Raising a lower bound a few operators at a time: 6 electrons in 5 orbitals of sulfine

Sulfine (CH₂OS, SMILES C=S=O). Bond lengths in Å: C–S 1.63; S–O 1.46. We keep 6 electrons in 5 localized RHF/def2-SVP orbitals, and freeze the other 26. Filled in the mean field: 1 = σ(C–S), 2 = p(O), 3 = π(C–S). Empty: 4 = π*(C–S–O), 5 = σ*(C–S).

Let a_p and b_p remove an up and a down electron from orbital p, and E_pq = a_p†a_q + b_p†b_q. Then H = Σ h_pq E_pq + ½ Σ (pq|rs) (E_pq E_rs − δ_qr E_ps) is defined by these rounded integrals, with h_pq = h_qp and (pq|rs) = (qp|rs) = (rs|pq). Any others are set to zero. That can drop small repulsion integrals, apart from their mean field, which we add to h. With that and the rounding, this H is only a model of the active space. Energies are in millihartree.
h11 = −3055, h22 = −2225, h33 = −2289, h44 = −2020, h55 = −1975, h15 = 1, h23 = −101, h24 = 17, h34 = 35
(11|11) = 700, (11|22) = 288, (11|33) = 469, (11|44) = 429, (11|55) = 562, (22|22) = 640, (22|33) = 273, (22|44) = 336, (22|55) = 312, (33|33) = 414, (33|44) = 393, (33|55) = 422, (44|44) = 409, (44|55) = 416, (55|55) = 513
(12|12) = 2, (13|13) = 56, (14|14) = 16, (15|15) = 118, (23|23) = 17, (24|24) = 75, (25|25) = 5, (34|34) = 109, (35|35) = 24, (45|45) = 27
(11|15) = 39, (11|23) = −17, (11|24) = −52, (11|34) = 28, (22|15) = −33, (22|23) = 33, (22|24) = 136, (22|34) = −40, (33|15) = 11, (33|23) = −7, (33|24) = −46, (33|34) = 7, (44|15) = 26, (44|23) = −7, (44|24) = −22, (44|34) = 23, (55|15) = 34, (55|23) = −8, (55|24) = −37, (55|34) = 18
(12|13) = −6, (12|14) = −5, (12|35) = −5, (12|45) = −4, (13|14) = 6, (13|25) = −9, (13|35) = −4, (13|45) = 34, (14|25) = −3, (14|35) = 19, (14|45) = 6, (15|23) = −30, (15|24) = −19, (15|34) = 86, (23|24) = 11, (23|34) = −38, (24|34) = −20, (25|45) = −7

E₀ is the lowest energy of this finite-basis H for 6 electrons with total spin 0. ⟨H⟩ is linear in the moments γ_pq = ⟨E_pq⟩ and Γ(pq|rs) = ⟨E_pq E_rs⟩ − δ_qr γ_ps, the spin-free one- and two-electron reduced density matrices (RDMs). As H is real, we can take the state to be real, with γ_pq = γ_qp and Γ(pq|rs) = Γ(rs|pq) = Γ(qp|sr). Minimizing ⟨H⟩ over all values of the moments that meet a chosen set of necessary conditions is a semidefinite program, and gives a lower bound (the variational 2-RDM method, or bootstrap).

Our operators are the excitations E_pq, the triplet excitations M_pq = √6 b_p†a_q, the singlet pairs S_pq = b_q a_p + b_p a_q, the triplet pairs T_pq = √6 a_q a_p, the hole pairs S† and T†, and c_p = √2 a_p and c†. The square roots only clear fractions. Averaging a state over all directions of its spin leaves γ and Γ unchanged, so we always do so, for trial states too. Then γ and Γ determine the averages of our operators' products. Normal ordering gives
⟨E_pq†E_rs⟩ = δ_pr γ_qs + Γ(qp|rs)
⟨M_pq†M_rs⟩ = 3δ_pr γ_qs − Γ(qp|rs) − 2Γ(qs|rp)
⟨S_pq†S_rs⟩ = Γ(pr|qs) + Γ(ps|qr)
For holes, add 2δ_pq w_rs + 2δ_rs w_pq − δ_ps w_rq − δ_rq w_ps to each Γ(pq|rs), where w = δ − γ.

The N-representability conditions that we impose are:
- Sum rules, two for the number of electrons and one for the total spin: Σ γ_pp = 6, Σ_r Γ(pq|rr) = 5γ_pq and Σ_r Γ(pr|rq) = −γ_pq.
- Box bounds: 0 ≤ γ_pp ≤ 2, 0 ≤ Γ(pp|qq) ≤ 4, and any other γ is within ±1 and Γ within ±2.
- ⟨A†A⟩ ≥ 0 for each single operator A above.
- The square O†O has ⟨O†O⟩ ≥ 0 for every real combination O of the operators in a chosen basis, so that their moment matrix ⟨A†B⟩ is positive semidefinite. It has a block for each type of operator, and the constant 1 counts as type E. Complete blocks give the P (S, T), Q (S†, T†) and G (E, M) conditions.

This H is small enough to diagonalize, so we do that first. To make a trial state, we take the main kets of the exact lowest state, and optimize and round their amplitudes. This trial state, which we don't normalize, gives an upper bound. In its kets, pq creates the singlet pair a_p†b_q† + a_q†b_p†, and pp creates a_p†b_p†.
ψ = 500|11 22 33⟩ − 88|11 22 44⟩ − 48|11 33 44⟩ − 39|11 23 44⟩ − 28|22 33 55⟩ − 15|15 22 34⟩ − 13|11 24 33⟩ + 11|13 22 45⟩ − 9|11 22 55⟩ + 8|22 44 55⟩ − 4|12 33 45⟩ + 3|15 24 33⟩ + 3|23 44 55⟩ + 3|33 44 55⟩ − 2|15 23 44⟩
Its energy is U ≈ −9464.780, and its correlation energy, counted from its first ket, is 51. The orbitals hold 1.99, 1.97, 1.92, 0.11 and 0.02 electrons, each rounded separately. By the gap we mean U minus the lower bound, and by a gain or loss a rise or fall of the lower bound. We also solve with complete blocks beforehand, and use that bound and E₀ to judge our progress and decide when to stop.

We start with an empty basis. The bound is then −15230.

At each step we look for single operators or small groups that would rule out the current minimizer, and shortlist them, mainly by cheap estimates that use ψ. We try each candidate by solving again, and keep the one that raises the bound most per operator. Those that we show or work through are picked afterwards: the winner, and a sample that favours large gains and violations. Choices are made before rounding, and ties or very near ties are broken arbitrarily. Gains, losses and computed bounds follow from the rounded gaps, so a very small gain or loss shows as zero. Moments, matrix entries, weights and other diagnostics are each rounded from unrounded values, so they can disagree in the last digits, or show as zero when small. Numbers are computed in floating point unless they are called proved. Proved bounds are rounded outwards, and the windows between them come from the printed numbers, as do percentages. By the minimizer we mean the optimal moments, taken near their analytic centre if they aren't unique.

In tables, O combines the new operators, and perhaps some already in the basis, so that its square has a negative average at the minimizer.

Steps 1 to 19, showing only what we keep:
step | gap | add | O | ⟨O†O⟩ | in ψ | gain
1 | 5765 | M22, M24 | M22 − M24 | −18 | 0.1 | 910
2 | 4855 | M23 | M22 − M23 | −18 | <0.1 | 417
3 | 4438 | M34 | M23 + M34 | −12 | 0.3 | 393
4 | 4045 | M15 | M15 + M22 | −12 | 0.1 | 373
5 | 3672 | M43 | M15 − M23 − M43 | −18 | 5.7 | 396
6 | 3276 | M51 | M15 − M23 − M51 | −18 | 5.3 | 287
7 | 2989 | M32 | M23 − M32 | −12 | 0.4 | 225
8 | 2764 | M44 | M44 − 0.9 M24 | −10 | 0.1 | 200
9 | 2564 | M33 | M33 − 0.8 M23 − 0.8 M32 | −17 | 0.1 | 160
10 | 2404 | E15, E43 | E15 + 0.9 E43 | −3.0 | 1.3 | 273
11 | 2131 | E34 | E15 + 0.9 E34 | −3.0 | 0.16 | 299
12 | 1832 | E23 | E15 − 0.8 E23 | −2.3 | 0.05 | 140
13 | 1692 | E11, E24, E42 | E15 − 0.9 E24 − 0.8 E42 + 0.7 E11 | −15 | 3.1 | 419
14 | 1273 | E22 | E15 − 0.8 E22 + 0.6 E11 | −3.2 | 0.21 | 122
15 | 1151 | M11 | M11 + M15 | −11 | <0.1 | 217
16 | 934 | E32 | E15 − 0.9 E32 | −3.1 | 0.09 | 111
17 | 823 | E13, E31, E45 | E13 + 0.7 E31 + 0.7 E45 | −5.7 | 0.03 | 247
18 | 576 | E33 | E15 − 0.8 E33 + 0.5 E11 | −2.6 | 0.40 | 59
19 | 517 | E52 | E45 − 0.7 E52 | −1.8 | 1.0 | 57

The dual solution is a certificate: it writes ⟨H⟩ as the bound plus nonnegative terms, such as weighted squares. A term's slack is its value in ψ, so the slacks add up to the gap and show where the bound, or ψ, falls short. In a tight certificate, an operator's square can therefore have a large weight only if the operator nearly annihilates ψ. A certificate's split into squares isn't unique, so squares that we quote in different places can come from different splits.

Step 20. The gap is 460. We try 22 candidates, and show 10.
Terms with most slack, taking at most one from each block: 38(2 + Γ(14|53)) has 76; 27(2 + Γ(45|45)) has 54.
The off-diagonal moments that lower the minimizer's energy most, relative to ψ, are Γ(14|53) = −2 (0.00 in ψ; coefficient 38 in ⟨H⟩, counting every term with this moment), Γ(45|45) = −2 (0.01 in ψ; coefficient 27 in ⟨H⟩), Γ(24|55) = 0.64 (0.00 in ψ; coefficient −74 in ⟨H⟩) and Γ(35|35) = −2 (−0.03 in ψ; coefficient 24 in ⟨H⟩).
add | O | ⟨O†O⟩ | in ψ | gain
E12, E14, E35 | E35 − 0.7 E12 + 0.7 E14 | −5.8 | 0.01 | 211
E53 | E31 − 0.7 E53 | −1.7 | 1.0 | 14
E54 | E45 + 0.9 E54 | −2.9 | 0.12 | 52
E55 | E55 − 0.8 E24 − 0.5 E42 | −1.5 | 0.37 | 39
M12, M45 | M12 + M45 | −12 | 0.1 | 18
M14, M45 | M14 − M45 | −12 | <0.1 | 24
M42 | M24 + 0.8 M32 − 0.4 M42 | −0.38 | 0.69 | 6
S15, S34 | S15 + 0.9 S34 | −3.5 | 0.04 | 76
S15†, S34† | S15† + S34† | −4.1 | 0.02 | 77
T15†, T34† | T15† − T34† | −3.8 | 0.01 | 72
We keep E12, E14 and E35. Since E12 puts an electron into the nearly full σ(C–S), it nearly annihilates ψ, and its square averages to only 0.015 there. The new certificate has E12 in the square of E14 − 0.86 E12 + 0.29 E13 + 0.18 E31 + …, with weight 38, and its cross terms with E12 supply all of the coefficient −12 of Γ(12|13) in ⟨H⟩.

Step 21. The gap is 249.2. We try 22 candidates, and show 11.
(a) The minimizer has Γ(12|14) = 2 (0.00 in ψ; coefficient −10 in ⟨H⟩), Γ(14|14) = −2 (0.00 in ψ; coefficient 16 in ⟨H⟩), γ11 = 1.93, γ22 = 1.79, γ24 = 0.02, γ44 = 0.43, Γ(12|21) = −1.70, Γ(12|41) = 0.05 and Γ(14|41) = −0.37. For O = E41 − 0.9 E12 + 0.9 E14,
⟨O†O⟩ = [γ11 + Γ(14|41)] + 0.81[γ22 + Γ(12|21)] + 0.81[γ44 + Γ(14|41)] − 1.8Γ(12|14) + 1.8Γ(14|14) − 1.62[γ24 + Γ(12|41)] = 1.56 + 0.07 + 0.05 − 3.60 − 3.60 − 0.11 = −5.63, against 1.9 in ψ.
Adding E41 would constrain Γ(14|14), Γ(12|14) and Γ(14|52), whose box-bound terms have slack 32 + 20 + 12 = 64. It gains 56.4.
(b) The minimizer has Γ(24|55) = 0.40 (0.00 in ψ; coefficient −74 in ⟨H⟩) and Γ(23|55) = 0.43 (0.00 in ψ; coefficient −16 in ⟨H⟩). For A = E55, B = E24 and C = E23,
⟨A†A⟩ = γ55 + Γ(55|55) = 0.07
⟨A†B⟩ = Γ(24|55) = 0.40, ⟨B†B⟩ = γ44 + Γ(24|42) = 0.24
⟨A†C⟩ = Γ(23|55) = 0.43, ⟨B†C⟩ = γ34 + Γ(23|42) = −0.12, ⟨C†C⟩ = γ33 + Γ(23|32) = 0.33
So O = A − 0.7B − 0.6C has ⟨O†O⟩ = −0.87, against 0.054 in ψ.
Adding E55 gains 28.4.
(c) The minimizer has Γ(11|11) = 1.86, Γ(22|44) = 0.49 and Γ(24|42) = −0.20. For O = S11† − S24†,
⟨O†O⟩ = [4 − 4γ11 + 2Γ(11|11)] + [2 − γ22 − γ44 + Γ(22|44) + Γ(24|42)] − 4Γ(12|14) = 0.00 + 0.07 − 8.00 = −7.93, against 0.02 in ψ.
Adding S11† and S24† would constrain Γ(12|14), whose box-bound term has slack 20. They gain 20.0.
Gains from other candidates: E54 → 53.3; M12 and M21 → 3.9; M14 and M21 → 20.0; M42 → 6.5; M45 and M54 → 53.3; S33 and S55 → 44.8; S44 and S55 → 53.1; S33† and S55† → 38.6.
We keep E41, which moves an electron from σ(C–S) to π*(C–S–O).

Step 22. The gap is 192.8. We try 22 candidates, and show 9.
Slack in each block or other part of the certificate, leaving out any that rounds to zero: box bounds 116, single operators 6, E 55, M 16.
Terms with most slack: 27(2 + Γ(45|45)) has 54; 24(2 + Γ(35|35)) has 47.
(a) The minimizer has Γ(12|12) = −2 (0.00 in ψ; coefficient 2 in ⟨H⟩), γ11 = 1.93, γ22 = 1.80, Γ(11|22) = 3.52 and Γ(12|21) = −1.71. For O = M12 − M21,
⟨O†O⟩ = [3γ22 − 2Γ(11|22) − Γ(12|21)] + [3γ11 − 2Γ(11|22) − Γ(12|21)] + 6Γ(12|12) = 0.07 + 0.46 − 12.00 = −11.47, against 0.1 in ψ.
Adding M12 and M21 would constrain Γ(12|12), whose box-bound term has slack 4. They gain 3.9, though neither helps alone. The new minimizer satisfies this square mainly by moving Γ(12|12) from −2 to −0.06.
(b) The minimizer has Γ(35|35) = −2 (−0.03 in ψ; coefficient 24 in ⟨H⟩), γ33 = 1.79, γ55 = 0.07, Γ(33|33) = 1.63 and Γ(55|55) = 0. For O = S33† + 0.6 S55†,
⟨O†O⟩ = [4 − 4γ33 + 2Γ(33|33)] + 0.36[4 − 4γ55 + 2Γ(55|55)] + 2.4Γ(35|35) = 0.10 + 1.34 − 4.80 = −3.36, against 1.5 in ψ.
Adding S33† and S55† would constrain Γ(35|35), whose box-bound term has slack 47. They gain 38.9.
(c) The minimizer has Γ(45|45) = −2 (0.01 in ψ; coefficient 27 in ⟨H⟩), γ44 = 0.42 and Γ(45|54) = −0.01. For O = E45 + 0.9 E54,
⟨O†O⟩ = [γ55 + Γ(45|54)] + 0.81[γ44 + Γ(45|54)] + 1.8Γ(45|45) = 0.06 + 0.33 − 3.60 = −3.21, against 0.12 in ψ.
Adding E54 would constrain Γ(45|45), whose box-bound term has slack 54. It gains 53.3.
Gains from other candidates: E21 → 4.3; M45 and M54 → 53.3; S22 and S55 → 9.8; S33, S44 and S55 → 99.8; S33 and S55 → 44.6; S44 and S55 → 53.0.
We keep E54, which moves an electron from π*(C–S–O) to σ*(C–S).

Step 23. The gap is 139.5. We try 22 candidates, and show 7.
Terms with most slack: 24(2 + Γ(35|35)) has 47; the square of E24 + 0.85 E22 − 0.48 E33 + 0.36 E42 + … with weight 71 has 21.
Off the diagonal, the energy is lowered most by Γ(35|35) = −2 (−0.03 in ψ; coefficient 24 in ⟨H⟩), Γ(22|24) = −0.16 (−0.05 in ψ; coefficient 272 in ⟨H⟩) and Γ(24|55) = 0.39 (0.00 in ψ; coefficient −74 in ⟨H⟩).
The minimizer has Γ(25|25) = −2 (0.00 in ψ; coefficient 5 in ⟨H⟩), Γ(12|12) = −2 (0.00 in ψ; coefficient 2 in ⟨H⟩), Γ(11|11) = 1.85, Γ(15|15) = −0.36, Γ(22|22) = 1.59 and Γ(55|55) = 0. For O = S55 + 0.9 S22 + 0.6 S11,
⟨O†O⟩ = 2Γ(55|55) + 1.62Γ(22|22) + 0.72Γ(11|11) + 3.6Γ(25|25) + 2.4Γ(15|15) + 2.16Γ(12|12) = 0.00 + 2.58 + 1.33 − 7.20 − 0.86 − 4.32 = −8.47, against 4.3 in ψ.
Adding S11, S22 and S55 would constrain Γ(25|25) and Γ(12|12), whose box-bound terms have slack 10 + 4 = 14. They gain 18.8.
Other candidates:
add | O | ⟨O†O⟩ | in ψ | gain
E25 | E14 − E25 | −2.9 | <0.01 | 26.1
E53 | E35 + 0.7 E53 | −1.9 | 0.89 | 41.8
M12, M21, M54 | M21 − 0.9 M12 + 0.4 M54 | −13 | 0.2 | 7.7
M35, M53 | M35 − 0.7 M53 | −5.9 | 2.7 | 44.7
S33, S55 | S55 + 0.7 S33 | −4.0 | 1.8 | 44.9
S11†, S22† | S11† + S22† | −8.0 | 0.05 | 4.0
We keep E53, which moves an electron from π(C–S) to σ*(C–S).

If a square averages to −v at the minimizer, forcing it up to zero should raise the bound by about kv²/2, where k is its stiffness. A new operator often gains more than that, since it allows other squares too. One extra solve gives the stiffness of every square: 1/k = gᵀ(∇²Φ)⁻¹g, where g is the gradient of that average with respect to the independent moments, and Φ = −μ Σ log det is the interior-point solver's barrier, summed over the blocks and scalar inequalities, at the central path's point with μ = gap/200. These estimates can be a poor guide, so we leave them out at steps where box bounds account for much of the gap, and out of a step's table, or its set of worked examples, if that has an estimate far above the gap.

Step 24. The gap is 97.7. We try 22 candidates, and show 11.
Terms with most slack: the square of E24 + 0.77 E22 − 0.48 E33 + 0.42 E15 + … with weight 70 has 21; the square of M15 − 0.2 M51 + 0.17 M11 + 0.12 M24 + … with weight 98 has 12; 5.0(2 + Γ(25|25)) has 10.
(a) The minimizer has Γ(14|52) = 1.42 (0.00 in ψ; coefficient −6 in ⟨H⟩), γ44 = 0.42, γ55 = 0.08, Γ(14|41) = −0.32 and Γ(25|52) = −0.05. For O = E14 − E25,
⟨O†O⟩ = [γ44 + Γ(14|41)] + [γ55 + Γ(25|52)] − 2Γ(14|52) = 0.10 + 0.03 − 2.84 = −2.71, against less than 0.01 in ψ.
Adding E25 would give the enlarged matrix the lowest eigenvalue −2.1, whose eigenvector's square has stiffness 21, which suggests a gain of 46. It gains 27.9.
(b) The minimizer has Γ(12|12) = −2 (0.00 in ψ; coefficient 2 in ⟨H⟩). For A = M12, B = M21 and C = M45,
⟨A†A⟩ = 3γ22 − 2Γ(11|22) − Γ(12|21) = 0.08
⟨A†B⟩ = −3Γ(12|12) = 6, ⟨B†B⟩ = 3γ11 − 2Γ(11|22) − Γ(12|21) = 0.47
⟨A†C⟩ = −Γ(12|54) − 2Γ(14|52) = −2.80, ⟨B†C⟩ = −Γ(12|45) − 2Γ(15|42) = 0.07, ⟨C†C⟩ = 3γ55 − 2Γ(44|55) − Γ(45|54) = 0
So O = A − 0.9B + 0.4C has ⟨O†O⟩ = −13, against 0.1 in ψ.
Adding M12, M21 and M45 would give eigenvalue −6.4 and stiffness 1.2, so we expect 25. They gain 9.4, though none of them helps alone.
(c) The minimizer has Γ(25|25) = −2 (0.00 in ψ; coefficient 5 in ⟨H⟩), Γ(12|12) = −2 (0.00 in ψ; coefficient 2 in ⟨H⟩), Γ(11|11) = 1.84, Γ(15|15) = −0.37, Γ(22|22) = 1.58 and Γ(55|55) = 0. For O = S55 + 0.9 S22 + 0.6 S11,
⟨O†O⟩ = 2Γ(55|55) + 1.62Γ(22|22) + 0.72Γ(11|11) + 3.6Γ(25|25) + 2.4Γ(15|15) + 2.16Γ(12|12) = 0.00 + 2.56 + 1.32 − 7.20 − 0.89 − 4.32 = −8.53, against 4.3 in ψ.
Adding S11, S22 and S55 would give eigenvalue −3.9 and stiffness 6.5, so we expect 49. They gain 21.0.
Gains from other candidates: E55 → 29.6; M12 and M21 → 3.9; M12, M21 and M54 → 7.4; S22 and S55 → 9.9; S11† and S22† → 4.0; S15† and S24† → 5.3; S22† and S55† → 10.0; T15† and T24† → 5.5.
We keep E55, which counts the electrons in σ*(C–S). The sum E11 + E55 counts the electrons in σ(C–S) and σ*(C–S) together, and that number fluctuates much less than its parts: its variance is 0.0012 in ψ, against 0.022 for E55 alone. The new certificate has E55 in the square of E11 + 0.95 E15 + 0.85 E55 + 0.2 E43 + …, with weight 58, and its cross terms with E55 supply 19 of the coefficient 36 of Γ(34|55) in ⟨H⟩.

Step 25. The gap is 68.1. We try 22 candidates, and show 11.
Slack by part: box bounds 14, single operators 6, E 39, M 9.
Terms with most slack: the square of E31 + 0.79 E45 + 0.76 E14 − 0.51 E12 + … with weight 24 has 13; 5.0(2 + Γ(25|25)) has 10.
(a) The minimizer has Γ(14|52) = 1.50 (0.00 in ψ; coefficient −6 in ⟨H⟩), Γ(11|55) = 0.02, Γ(12|54) = 0.03, Γ(15|51) = −0.01, Γ(22|44) = 0.22 and Γ(24|42) = −0.03. For O = S15 − 0.9 S24,
⟨O†O⟩ = [Γ(11|55) + Γ(15|51)] + 0.81[Γ(22|44) + Γ(24|42)] − 1.8[Γ(12|54) + Γ(14|52)] = 0.01 + 0.15 − 2.75 = −2.59, against 0.08 in ψ.
Adding S15 and S24 would give eigenvalue −1.4 and stiffness 7.6, so we expect 7.4. They gain 4.8.
(b) The minimizer has Γ(12|12) = −2 (0.00 in ψ; coefficient 2 in ⟨H⟩), γ11 = 1.96, γ22 = 1.91, Γ(11|22) = 3.75 and Γ(12|21) = −1.85. For O = M12 − M21,
⟨O†O⟩ = [3γ22 − 2Γ(11|22) − Γ(12|21)] + [3γ11 − 2Γ(11|22) − Γ(12|21)] + 6Γ(12|12) = 0.08 + 0.23 − 12.00 = −11.69, against 0.1 in ψ.
Adding M12 and M21 would give eigenvalue −5.9 and stiffness 1.4, so we expect 24. They gain 3.9, though neither helps alone.
(c) The minimizer has γ44 = 0.18, γ55 = 0.05, Γ(14|41) = −0.13 and Γ(25|52) = −0.05. For O = E14 − E25,
⟨O†O⟩ = [γ44 + Γ(14|41)] + [γ55 + Γ(25|52)] − 2Γ(14|52) = 0.05 + 0.00 − 3.00 = −2.95, against less than 0.01 in ψ.
Adding E25 would give eigenvalue −2.2 and stiffness 12, so we expect 29. It gains 18.0.
Gains from other candidates: M12, M21 and M45 → 9.1; M12 and M45 → 5.0; M21 and M54 → 4.2; S22 and S55 → 8.9; S11† and S22† → 4.0; S11†, S22† and S55† → 17.1; S15† and S24† → 5.0; S22† and S55† → 9.9.
We keep E25, which moves an electron from σ*(C–S) to p(O). Since E25 takes an electron from the nearly empty σ*(C–S), it nearly annihilates ψ, and its square averages to only 0.0002 there. The new certificate has E25 in the square of E25 + 0.56 E35 − 0.27 E13 + 0.08 E52 + …, with weight 30, and its cross terms with E25 supply all of the coefficient 5 of Γ(25|25) in ⟨H⟩.

Step 26. The gap is 50.1. We try 22 candidates, and show 10.
(a) The minimizer has Γ(12|12) = −2 (0.00 in ψ; coefficient 2 in ⟨H⟩), γ11 = 1.95, γ22 = 1.90, Γ(11|22) = 3.76 and Γ(12|21) = −1.86. For O = M12 − M21,
⟨O†O⟩ = [3γ22 − 2Γ(11|22) − Γ(12|21)] + [3γ11 − 2Γ(11|22) − Γ(12|21)] + 6Γ(12|12) = 0.04 + 0.19 − 12.00 = −11.77, against 0.1 in ψ.
Adding M12 and M21 would give eigenvalue −5.9 and stiffness 1.9, so we expect 33. They gain 3.9, though neither helps alone.
(b) The minimizer has Γ(15|34) = −0.29 (−0.16 in ψ; coefficient 172 in ⟨H⟩) and Γ(15|15) = −0.29 (−0.11 in ψ; coefficient 118 in ⟨H⟩). For A = E15, B = E34, C = E43 and D = E51,
⟨A†A⟩ = γ55 + Γ(15|51) = 0.047
⟨A†B⟩ = Γ(15|43) = 0.061, ⟨B†B⟩ = γ44 + Γ(34|43) = 0.09
⟨A†C⟩ = Γ(15|34) = −0.29, ⟨B†C⟩ = Γ(34|34) = −0.37, ⟨C†C⟩ = γ33 + Γ(34|43) = 1.83
⟨A†D⟩ = Γ(15|15) = −0.29, ⟨B†D⟩ = Γ(15|34) = −0.29, ⟨C†D⟩ = Γ(15|43) = 0.06, ⟨D†D⟩ = γ11 + Γ(15|51) = 1.94
So O = A + 0.8B + 0.3C + 0.3D has ⟨O†O⟩ = −0.11, against 0.095 in ψ.
Adding E51 would give eigenvalue −0.072 and stiffness 6100, so we expect 16. It gains 17.6.
(c) The minimizer has Γ(11|11) = 1.91 and Γ(22|22) = 1.81. For O = S11† + S22†,
⟨O†O⟩ = [4 − 4γ11 + 2Γ(11|11)] + [4 − 4γ22 + 2Γ(22|22)] + 4Γ(12|12) = 0.02 + 0.02 − 8.00 = −7.96, against 0.05 in ψ.
Adding S11† and S22† would give eigenvalue −4.0 and stiffness 4.3, so we expect 34. They gain 4.0.
Gains from other candidates: E21 → 5.5; M14 and M21 → 1.0; S11, S22 and S44 → 5.3; S11, S22 and S55 → 5.1; S22 and S44 → 0.5; S22† and S44† → 12.3; S33† and S44† → 4.7.
We keep E51, which moves an electron from σ(C–S) to σ*(C–S). The new certificate has E51 in the square of E15 + 0.49 E34 + 0.2 E43 + 0.13 E51 + …, with weight 320, and its cross terms with E51 supply 82 of the coefficient 118 of Γ(15|15) in ⟨H⟩.

Step 27. The gap is 32.5. We try 22 candidates, and show 11.
(a) The minimizer has Γ(24|24) = −0.48 (−0.18 in ψ; coefficient 75 in ⟨H⟩), Γ(22|44) = 0.25 (0.16 in ψ), γ22 = 1.90, γ44 = 0.20 and Γ(24|42) = −0.04. For O = M24 − 0.3 M42,
⟨O†O⟩ = [3γ44 − 2Γ(22|44) − Γ(24|42)] + 0.09[3γ22 − 2Γ(22|44) − Γ(24|42)] + 1.8Γ(24|24) = 0.14 + 0.47 − 0.86 = −0.25, against 0.27 in ψ.
Adding M42 would give eigenvalue −0.33 and stiffness 81, so we expect 4.4. It gains 7.3.
(b) The minimizer has Γ(11|44) = 0.38 (0.21 in ψ) and Γ(33|33) = 1.82 (1.90 in ψ). For A = E11, B = E55, C = E33 and D = E44,
⟨A†A⟩ = γ11 + Γ(11|11) = 3.922
⟨A†B⟩ = Γ(11|55) = 0.018, ⟨B†B⟩ = γ55 + Γ(55|55) = 0.032
⟨A†C⟩ = Γ(11|33) = 3.773, ⟨B†C⟩ = Γ(33|55) = 0.050, ⟨C†C⟩ = γ33 + Γ(33|33) = 3.720
⟨A†D⟩ = Γ(11|44) = 0.378, ⟨B†D⟩ = Γ(44|55) = 0.050, ⟨C†D⟩ = Γ(33|44) = 0.200, ⟨D†D⟩ = γ44 + Γ(44|44) = 0.30
So O = A + B − 0.95C − 0.7D has ⟨O†O⟩ = −0.10, against 0.042 in ψ.
Adding E44 would give eigenvalue −0.050 and stiffness 1200, so we expect 1.5. It gains 4.7.
(c) The minimizer has Γ(12|12) = −2 (0.00 in ψ; coefficient 2 in ⟨H⟩), γ11 = 1.97 and Γ(12|21) = −1.88. For O = E12 + E21,
⟨O†O⟩ = [γ22 + Γ(12|21)] + [γ11 + Γ(12|21)] + 2Γ(12|12) = 0.02 + 0.09 − 4.00 = −3.89, against 0.05 in ψ.
Adding E21 would give eigenvalue −2.0 and stiffness 26, so we expect 52, except that a gain can't exceed the gap. It gains 5.4.
Gains from other candidates: M12 and M21 → 3.9; M14 and M21 → 0.9; S11, S22 and S44 → 4.1; S11, S22 and S55 → 3.3; S11† and S22† → 3.9; S11† and S24† → 0.9; S22† and S24† → 3.2; S22† and S44† → 12.4.
We keep M42, which moves an electron from p(O) to π*(C–S–O) and flips its spin. To see why M24 and M42 go together, note that M24|11 33 44⟩ = −M42|11 22 33⟩. These kets have amplitudes −48 and 500 in ψ, so they cancel in M24 − 0.096 M42. Its square averages to 0.035 in ψ, against 0.087 for M24 alone. The new certificate has M42 in the square of M24 + 0.33 M44 − 0.32 M11 − 0.15 M42 + …, with weight 43, and its cross terms with M42 supply 40 of the coefficient 75 of Γ(24|24) in ⟨H⟩.

Step 28. The gap is 25.15. We try 22 candidates, and show 6.
Terms with most slack: the square of E24 + 0.9 E22 − 0.48 E11 − 0.37 E33 + … with weight 114 has 5; 2.0(2 + Γ(12|12)) has 4.0; the square of M24 + 0.44 M34 + 0.35 M32 − 0.3 M23 + … with weight 26 has 2.1.
(a) The minimizer has Γ(12|12) = −2 (0.00 in ψ; coefficient 2 in ⟨H⟩), γ11 = 1.97, γ22 = 1.92, Γ(11|11) = 1.95 and Γ(22|22) = 1.84. For O = S11† + S22†,
⟨O†O⟩ = [4 − 4γ11 + 2Γ(11|11)] + [4 − 4γ22 + 2Γ(22|22)] + 4Γ(12|12) = 0.02 + 0.00 − 8.00 = −7.98, against 0.05 in ψ.
Adding S11† and S22† would give eigenvalue −4.0 and stiffness 8.2, so we expect 66, except that a gain can't exceed the gap. They gain 4.00.
(b) The minimizer has Γ(12|21) = −1.89. For O = E12 + E21,
⟨O†O⟩ = [γ22 + Γ(12|21)] + [γ11 + Γ(12|21)] + 2Γ(12|12) = 0.03 + 0.08 − 4.00 = −3.89, against 0.05 in ψ.
Adding E21 would give eigenvalue −2.0 and stiffness 33, so we expect 66, except that a gain can't exceed the gap. It gains 5.50.
Gains from other candidates: M12 and M21 → 3.92; M14 and M21 → 1.28; S11, S22 and S44 → 1.88; S11, S22 and S55 → 3.76.
We keep E21, which moves an electron from σ(C–S) to p(O). The operator E21 + 0.6 E31 puts an electron into the combination of orbitals φ2 + 0.6φ3 (where φ_p is orbital p), which already holds 1.99 electrons. So its square averages to only 0.0084 in ψ, against 0.031 for E21 alone. The new certificate has E21 in the square of E45 + 0.59 E31 + 0.54 E25 + 0.46 E21 + 0.08 E12 + …, with weight 29, and its cross terms with E21 supply all of the coefficient 2 of Γ(12|12) in ⟨H⟩.

Step 29. The gap is 19.65. We try 22 candidates, and show 10.
Slack by part: box bounds 0.2, single operators 2.4, E 13.4, M 3.7.
Off the diagonal, the energy is lowered most by Γ(22|24) = −0.10 (−0.05 in ψ; coefficient 272 in ⟨H⟩), Γ(24|24) = −0.31 (−0.18 in ψ; coefficient 75 in ⟨H⟩) and Γ(34|34) = −0.42 (−0.33 in ψ; coefficient 109 in ⟨H⟩).
add | lowest eigenvector of the enlarged matrix | eigenvalue −v | eigenvector's square in ψ | k | kv²/2 | gain
1 | 0.5 E11 + 0.5 E55 − 0.2 E15 − 0.6 + … | −0.013 | 0.0055 | 20000 | 1.7 | 4.46
E44 | 0.5 E55 + 0.5 E11 − 0.4 E33 − 0.4 E44 + … | −0.045 | 0.0052 | 1700 | 1.7 | 4.46
M14, M35, M41 | 0.8 M14 + 0.6 M35 − 0.1 M41 | −0.12 | 0.068 | 310 | 2.2 | 2.63
M14, M41 | M14 − 0.1 M41 | −0.072 | 0.092 | 320 | 0.83 | 0.92
M35, M53 | M35 − 0.1 M53 | −0.052 | 0.052 | 480 | 0.65 | 0.83
S11, S55 | S55 + 0.09 S11 | −0.034 | 0.0065 | 3200 | 1.8 | 1.61
S11†, S33†, S44† | 0.8 S33† + 0.6 S11† + 0.2 S44† | −0.26 | 0.046 | 170 | 5.7 | 6.56
S11†, S55† | S11† + 0.09 S55† | −0.034 | 0.0053 | 5000 | 2.9 | 2.01
S22†, S24† | 0.7 S22† + 0.7 S24† | −0.046 | 0.012 | 2100 | 2.2 | 2.61
S22†, S33†, S44† | 0.7 S33† + 0.7 S22† + 0.3 S44† | −0.24 | 0.022 | 280 | 8.1 | 7.51
We keep the constant.

Step 30. The gap is 15.19. We try 22 candidates, and show 9.
add | eigenvector | −v | in ψ | k | kv²/2 | gain
M14, M35, M53 | 0.8 M35 + 0.5 M14 − 0.1 M53 | −0.085 | 0.038 | 270 | 1.0 | 1.20
S11, S33, S55 | S55 + 0.1 S33 + 0.07 S11 | −0.044 | 0.027 | 610 | 0.59 | 0.91
S33, S44, S55 | 0.9 S55 + 0.5 S44 + 0.2 S33 | −0.087 | 0.057 | 160 | 0.61 | 0.92
S11†, S33†, S44† | 0.8 S33† + 0.6 S11† + 0.2 S44† | −0.18 | 0.029 | 230 | 3.7 | 4.55
S13†, S45† | S13† + 0.07 S45† | −0.010 | 0.0003 | 4200 | 0.21 | 0.26
S22†, S24† | 0.7 S22† + 0.7 S24† | −0.039 | 0.011 | 2600 | 2.0 | 2.66
S22†, S33†, S44† | 0.7 S33† + 0.7 S22† + 0.3 S44† | −0.20 | 0.016 | 310 | 6.2 | 6.73
S22†, S44† | S22† + 0.2 S44† | −0.087 | 0.017 | 1000 | 3.8 | 4.92
T15†, T34† | 0.9 T15† − 0.5 T34† | −0.011 | 0.0055 | 4200 | 0.25 | 0.39
We keep S22† and S44†. Note that S22†|11 33 44⟩ = S44†|11 22 33⟩. These kets have amplitudes −48 and 500 in ψ, so they cancel in S22† + 0.096 S44†. Its square averages to 0.00001 in ψ, against 0.035 for S22† alone. The new certificate has S44† in the square of S22† + 0.11 S44†, with weight 137, and its cross terms with S44† supply 61 of the coefficient 75 of Γ(24|24) in ⟨H⟩.

With 39 operators added, the bound is −9475.05 and the gap is 10.27. We stop here to keep the program small.

To judge what completing one block would gain, we can add up kv²/2 over the negative eigenvectors that it would have at the last minimizer:
block | lowest eigenvalue | Σ kv²/2 | gain
E | 0 | 0 | 0.00
M | −0.16 | 2.3 | 3.74
S | −0.21 | 2.4 | 3.03
S† | −0.27 | 6.8 | 7.69
T | 0.014 | 0 | 0.00
T† | −0.023 | 1.0 | 1.64
Completing every block, which gives all of P, Q and G, would leave a gap of 1.627. Adding the T1 and T2 conditions as well, ⟨O†O + OO†⟩ ≥ 0 for every cubic O, would leave 0.176.

The sum-of-squares certificate for the conditions that we chose, rounded to rational numbers and verified in exact arithmetic, proves E₀ ≥ −9475.06. These are some of its main squares:
weight | operator | slack
407 | E15 + 0.26 E34 + 0.14 E43 + 0.2 + … | 0.5
209 | E11 + 0.82 E55 − 0.18 E24 − 1.98 + … | 0.6
137 | S22† + 0.11 S44† | 0.1
127 | E34 − 0.23 E32 + 0.19 E43 + 0.35 + … | 0.9
108 | M15 + 0.23 M34 + 0.11 M33 + 0.1 M23 + … | 0.1
20 | M34 + 0.39 M32 + 0.26 M24 − 0.18 M43 + … | 0.5
Note that E15|15 22 34⟩ = 2 E43|11 22 33⟩ and E15|13 22 45⟩ = −E43|11 22 33⟩. In ψ, |15 22 34⟩, |13 22 45⟩ and |11 22 33⟩ have amplitudes −15, 11 and 500, so they cancel in E15 + 0.082 E43. Its square averages to 0.0071 in ψ, against 0.020 for E15 alone.

With the trial state, we have proved −9475.06 ≤ E₀ ≤ −9464.78, a window of 10.28, or 20% of ψ's correlation energy. Our earlier diagonalization gave E₀ ≈ −9464.94, so the lower bound is off by 10.12 and the upper by 0.16.